Ternary alloy on the kagome lattice: how to share the energy among clusters

The infinite kagome lattice consists of the integer points (x, y) with x and y not both even, with metric R² = x² + xy + y². Each site holds an atom X, Y or Z. An X or Y has the energy −μ, and a pair of them has V, labelled by its symmetry class and species. Z has no energy.

class | R² | example | pairs per site
1 | 1 | (1,0) to (0,1) | 2
2 | 3 | (−1,0) to (0,1) | 2

Bound the ground-state energy per site, E₀, for (V₁_XX, V₁_YY, V₁_XY, V₂_XX, V₂_YY, V₂_XY, μ_X, μ_Y) = (8, 5, 3, 3, 2, 1, 21, 16), (6, 2, 6, 3, 3, 1, 22, 19) and (5, 3, 3, 3, 2, 3, 18, 14).

With θ and P the fractions of sites and of ordered pairs that hold those species, the energy per site is E = 2V₁_XX P₁_XX + 2V₁_YY P₁_YY + 4V₁_XY P₁_XY + 2V₂_XX P₂_XX + 2V₂_YY P₂_YY + 4V₂_XY P₂_XY − μ_X θ_X − μ_Y θ_Y. If a cluster's energy ε averages to E over its symmetry images, then E₀ ≥ min ε. Equal shares divide each coefficient by the number of such terms in the cluster. Optimized shares, from a linear program, move weight between terms that are congruent under the lattice's symmetries. Consistent marginals also allow differences of congruent products that are not in H, which average to zero too. Every bound is checked exactly on all states. The clusters need not be nested, and a site's letter also stands for its value.

sites | cluster | terms in θ_X, θ_Y, P₁_XX, P₁_YY, P₁_XY, P₂_XX, P₂_YY, P₂_XY | states up to symmetry
4 | a (0,−1), b (−1,0), c (1,0), d (0,1) | 4, 4, 2, 2, 4, 2, 2, 4 | 27
6 | a (0,−1), b (1,−1), c (−1,0), d (1,0), e (−1,1), f (0,1) | 6, 6, 6, 6, 12, 6, 6, 12 | 92
7 | a (1,−1), b (2,−1), c (−1,0), d (1,0), e (3,0), f (0,1), g (1,1) | 7, 7, 6, 6, 12, 6, 6, 12 | 648

The 4-site cluster can be checked by hand. The table below lists its states up to symmetry, with their sums of the terms in θ_X, θ_Y, P₁_XX, P₁_YY, P₁_XY, P₂_XX, P₂_YY, P₂_XY, and their energies.
For (8, 5, 3, 3, 2, 1, 21, 16), equal shares for (θ_X, θ_Y, P₁_XX, P₁_YY, P₁_XY, P₂_XX, P₂_YY, P₂_XY) are (−21/4, −4, 8, 5, 3, 3, 2, 1), which gives ε₁ ≥ −21/2.
For (6, 2, 6, 3, 3, 1, 22, 19), equal shares are (−11/2, −19/4, 6, 2, 6, 3, 3, 1), which gives ε₂ ≥ −12.
For (5, 3, 3, 3, 2, 3, 18, 14), equal shares are (−9/2, −7/2, 5, 3, 3, 3, 2, 3), which gives ε₃ ≥ −9.

abcd | sums of its terms | 4ε₁ | 4ε₂ | 2ε₃
ZZZZ | 0, 0, 0, 0, 0, 0, 0, 0 | 0 | 0 | 0
ZZZX | 1, 0, 0, 0, 0, 0, 0, 0 | −21 | −22 | −9
ZZZY | 0, 1, 0, 0, 0, 0, 0, 0 | −16 | −19 | −7
ZZXX | 2, 0, 1, 0, 0, 0, 0, 0 | −10 | −20 | −8
ZZXY | 1, 1, 0, 0, 1, 0, 0, 0 | −25 | −17 | −10
ZZYY | 0, 2, 0, 1, 0, 0, 0, 0 | −12 | −30 | −8
ZXZX | 2, 0, 0, 0, 0, 1, 0, 0 | −30 | −32 | −12
ZXZY | 1, 1, 0, 0, 0, 0, 0, 1 | −33 | −37 | −10
ZXXZ | 2, 0, 0, 0, 0, 0, 0, 0 | −42 | −44 | −18
ZXXX | 3, 0, 1, 0, 0, 1, 0, 0 | −19 | −30 | −11
ZXXY | 2, 1, 0, 0, 1, 0, 0, 1 | −42 | −35 | −13
ZXYZ | 1, 1, 0, 0, 0, 0, 0, 0 | −37 | −41 | −16
ZXYX | 2, 1, 0, 0, 1, 1, 0, 0 | −34 | −27 | −13
ZXYY | 1, 2, 0, 1, 0, 0, 0, 1 | −29 | −48 | −11
ZYZY | 0, 2, 0, 0, 0, 0, 1, 0 | −24 | −26 | −10
ZYXX | 2, 1, 1, 0, 0, 0, 0, 1 | −22 | −35 | −9
ZYXY | 1, 2, 0, 0, 1, 0, 1, 0 | −33 | −24 | −13
ZYYZ | 0, 2, 0, 0, 0, 0, 0, 0 | −32 | −38 | −14
ZYYX | 1, 2, 0, 0, 1, 0, 0, 1 | −37 | −32 | −11
ZYYY | 0, 3, 0, 1, 0, 0, 1, 0 | −20 | −37 | −11
XXXX | 4, 0, 2, 0, 0, 2, 0, 0 | 4 | −16 | −4
XXXY | 3, 1, 1, 0, 1, 1, 0, 1 | −19 | −21 | −6
XXYY | 2, 2, 1, 1, 0, 0, 0, 2 | −14 | −42 | −4
XYXY | 2, 2, 0, 0, 2, 1, 1, 0 | −30 | −10 | −10
XYYX | 2, 2, 0, 0, 2, 0, 0, 2 | −42 | −26 | −8
XYYY | 1, 3, 0, 1, 1, 0, 1, 1 | −25 | −31 | −8
YYYY | 0, 4, 0, 2, 0, 0, 2, 0 | −8 | −36 | −8

For (8, 5, 3, 3, 2, 1, 21, 16), take species Y at (0,1); species X at (1,1); otherwise species Z, with periods (2,0), (0,2) (3-site cell). Its moments (θ_X, θ_Y, P₁_XX, P₁_YY, P₁_XY, P₂_XX, P₂_YY, P₂_XY) are (1/3, 1/3, 0, 0, 1/6, 0, 0, 1/6), so E₀ ≤ −29/3. The table gives a lowest state of each cluster under equal shares, and its lower bounds. Gaps, in brackets, are relative to the ordering energy (a uniformly random configuration’s energy minus this one’s), −59/9 + 29/3 = 28/9. Consistent marginals gain nothing over optimized shares on these clusters. An entry “same” repeats the bound to its left.

sites | lowest state | equal | optimized
4 | ZXXZ | −21/2 (27%) | same
6 | ZXYYXZ | −29/3 | same
7 | XYXZXYX | −236/21 (51%) | −29/3

So E₀ = −29/3. On 7 sites equal shares pick XYXZXYX, which, averaged over the cluster's symmetries, gives ⟨cˣ⟩ = 1 but ⟨aˣ⟩ = 1/2 (aˣ is 1 if a holds X, and otherwise 0), although these are congruent.

For (6, 2, 6, 3, 3, 1, 22, 19), take species Y where y ≡ 1 mod 4; species X for 3; otherwise species Z (6-site cell). Its moments are (1/3, 1/3, 1/6, 1/6, 0, 0, 0, 1/6), so E₀ ≤ −31/3. Gaps, in brackets, are relative to the ordering energy, −67/9 + 31/3 = 26/9. Consistent marginals gain nothing over optimized shares on these clusters.

sites | lowest state | equal | optimized
4 | ZXYY | −12 (58%) | same
6 | ZXYXYZ | −31/3 | same
7 | YYXYXYY | −263/21 (76%) | −31/3

So E₀ = −31/3.

For (5, 3, 3, 3, 2, 3, 18, 14), take species Y where 2x + y ≡ 1 mod 4; species X for 3; otherwise species Z (6-site cell). Its moments are (1/3, 1/3, 0, 0, 1/6, 1/6, 1/6, 0), so E₀ ≤ −7. Gaps, in brackets, are relative to the ordering energy, −46/9 + 7 = 17/9. Consistent marginals gain nothing over optimized shares on these clusters.

sites | lowest state | equal | optimized
4 | ZXXZ | −9 (106%) | same
6 | ZXXYYZ | −7 | same
7 | ZXXZXXZ | −58/7 (68%) | −7

So E₀ = −7.

The linear programs for the two largest clusters took 0.04 s on 6 sites and 0.2 s on 7 sites.